Positive operators on two qubits: is AB + BA ≥ 0?

X, Y, Z are Pauli matrices, and a string is a product of them. Show that A and B are nonnegative, and decide whether AB + BA ≥ 0, as it would be for numbers.
  (a) A = 8 + 4Z₁X₂ − 2X₁Z₂ + 2Y₁Y₂; B = 5 + Z₂ − 3X₁Z₂
  (b) A = 9 + Z₁X₂ − 4X₁Z₂ + 3Y₁Y₂; B = 6 + 2Z₂ − 4X₁Z₂
  (c) A = 9 − 2Z₁X₂ + 3X₁Z₂ + 4Y₁Y₂; B = 7 + 4Z₂ + 3X₁Z₂
  (d) A = 6 + 2Z₁X₂ − 3X₁Z₂ + Y₁Y₂; B = 3 − Z₂ − 2X₁Z₂

Bounds are rounded outwards (lower ones down, upper ones up).

(a) A sum Σ aP of mutually anticommuting strings squares to Σ a², so it is at least −√(Σ a²). Splitting the terms into such groups,
  4Z₁X₂ − 2X₁Z₂ + 2Y₁Y₂ ≥ −8 (term by term)
and A ≥ 0. Likewise
  Z₂ − 3X₁Z₂ ≥ −4 (term by term)
and B ≥ 1. If A and B commuted, that would settle it. But AB − BA = −8iZ₁Y₂ + 4iY₁X₂.

Anticommuting pairs drop out of the symmetric product: AB + BA = 92 − 4Y₁Y₂ + 28Z₁X₂ − 4X₁ − 68X₁Z₂ + 16Z₂. The question is whether M = AB + BA = 92 + 4H is nonnegative, where H = −Y₁Y₂ + 7Z₁X₂ − X₁ − 17X₁Z₂ + 4Z₂.

Take the state (unnormalized, with Z = 1 on ↑):
  2|↑↑⟩ − 3|↑↓⟩ + 2|↓↑⟩ + 3|↓↓⟩ on sites 1 and 2, with ⟨X₁⟩ = ⟨Z₂⟩ = −5/13, ⟨X₁Z₂⟩ = 1, ⟨Y₁Y₂⟩ = ⟨Z₁X₂⟩ = −12/13
This gives ⟨H⟩ = 12/13 + 7·(−12/13) + 5/13 − 17 + 4·(−5/13) = −308/13 ≤ −23.6923. Then ⟨M⟩ = 92 + 4·(−308/13) = −36/13 ≤ −2.7692, so the inequality is false. M's least eigenvalue (uncertified) is about −2.833.

(b) Grouping the terms,
  Z₁X₂ − 4X₁Z₂ + 3Y₁Y₂ ≥ −8 (term by term)
and A ≥ 1. Likewise
  2Z₂ − 4X₁Z₂ ≥ −6 (term by term)
and B ≥ 0. But AB − BA = −4iZ₁Y₂ + 12iY₁X₂.

Now AB + BA = 140 + 28Y₁Y₂ − 12Z₁X₂ − 16X₁ − 120X₁Z₂ + 36Z₂. The question is whether M = AB + BA = 140 + 4H is nonnegative, where H = 7Y₁Y₂ − 3Z₁X₂ − 4X₁ − 30X₁Z₂ + 9Z₂.

Take the state:
  |↑↑⟩ − 3|↑↓⟩ + |↓↑⟩ + 3|↓↓⟩ on sites 1 and 2, with ⟨X₁⟩ = ⟨Z₂⟩ = −4/5, ⟨X₁Z₂⟩ = 1, ⟨Y₁Y₂⟩ = ⟨Z₁X₂⟩ = −3/5
This gives ⟨H⟩ = 7·(−3/5) − 3·(−3/5) − 4·(−4/5) − 30 + 9·(−4/5) = −182/5 = −36.4. Then ⟨M⟩ = 140 + 4·(−36.4) = −5.6, so the inequality is false. M's least eigenvalue is about −5.612.

(c) Grouping the terms,
  −2Z₁X₂ + 3X₁Z₂ + 4Y₁Y₂ ≥ −9 (term by term)
and A ≥ 0. Likewise
  4Z₂ + 3X₁Z₂ ≥ −7 (term by term)
and B ≥ 0. But AB − BA = 16iZ₁Y₂ + 32iY₁X₂.

Now AB + BA = 144 + 44Y₁Y₂ − 4Z₁X₂ + 24X₁ + 96X₁Z₂ + 72Z₂. The question is whether M = AB + BA = 144 + 4H is nonnegative, where H = 11Y₁Y₂ − Z₁X₂ + 6X₁ + 24X₁Z₂ + 18Z₂.

Take the state:
  2|↑↑⟩ + 5|↑↓⟩ − 2|↓↑⟩ + 5|↓↓⟩ on sites 1 and 2, with ⟨X₁⟩ = 21/29, ⟨Z₂⟩ = −21/29, ⟨X₁Z₂⟩ = −1, ⟨Y₁Y₂⟩ = −20/29, ⟨Z₁X₂⟩ = 20/29
This gives ⟨H⟩ = 11·(−20/29) − 20/29 + 6·(21/29) + 24·(−1) + 18·(−21/29) = −1188/29 ≤ −40.9655. Then ⟨M⟩ = 144 + 4·(−1188/29) = −576/29 ≤ −19.8620, so the inequality is false. M's least eigenvalue is about −19.882.

(d) Grouping the terms,
  2Z₁X₂ − 3X₁Z₂ + Y₁Y₂ ≥ −6 (term by term)
and A ≥ 0. Likewise
  −Z₂ − 2X₁Z₂ ≥ −3 (term by term)
and B ≥ 0. But AB − BA = 4iZ₁Y₂ − 2iY₁X₂.

Now AB + BA = 48 − 2Y₁Y₂ + 8Z₁X₂ + 6X₁ − 42X₁Z₂ − 12Z₂. The question is whether M = AB + BA = 48 + 2H is nonnegative, where H = −Y₁Y₂ + 4Z₁X₂ + 3X₁ − 21X₁Z₂ − 6Z₂.

Take the state:
  2|↑↑⟩ − |↑↓⟩ + 2|↓↑⟩ + |↓↓⟩ on sites 1 and 2, with ⟨X₁⟩ = ⟨Z₂⟩ = 3/5, ⟨X₁Z₂⟩ = 1, ⟨Y₁Y₂⟩ = ⟨Z₁X₂⟩ = −4/5
This gives ⟨H⟩ = 4/5 + 4·(−4/5) + 3·(3/5) − 21 − 6·(3/5) = −126/5 = −25.2. Then ⟨M⟩ = 48 + 2·(−25.2) = −2.4, so the inequality is false. M's least eigenvalue is about −2.485.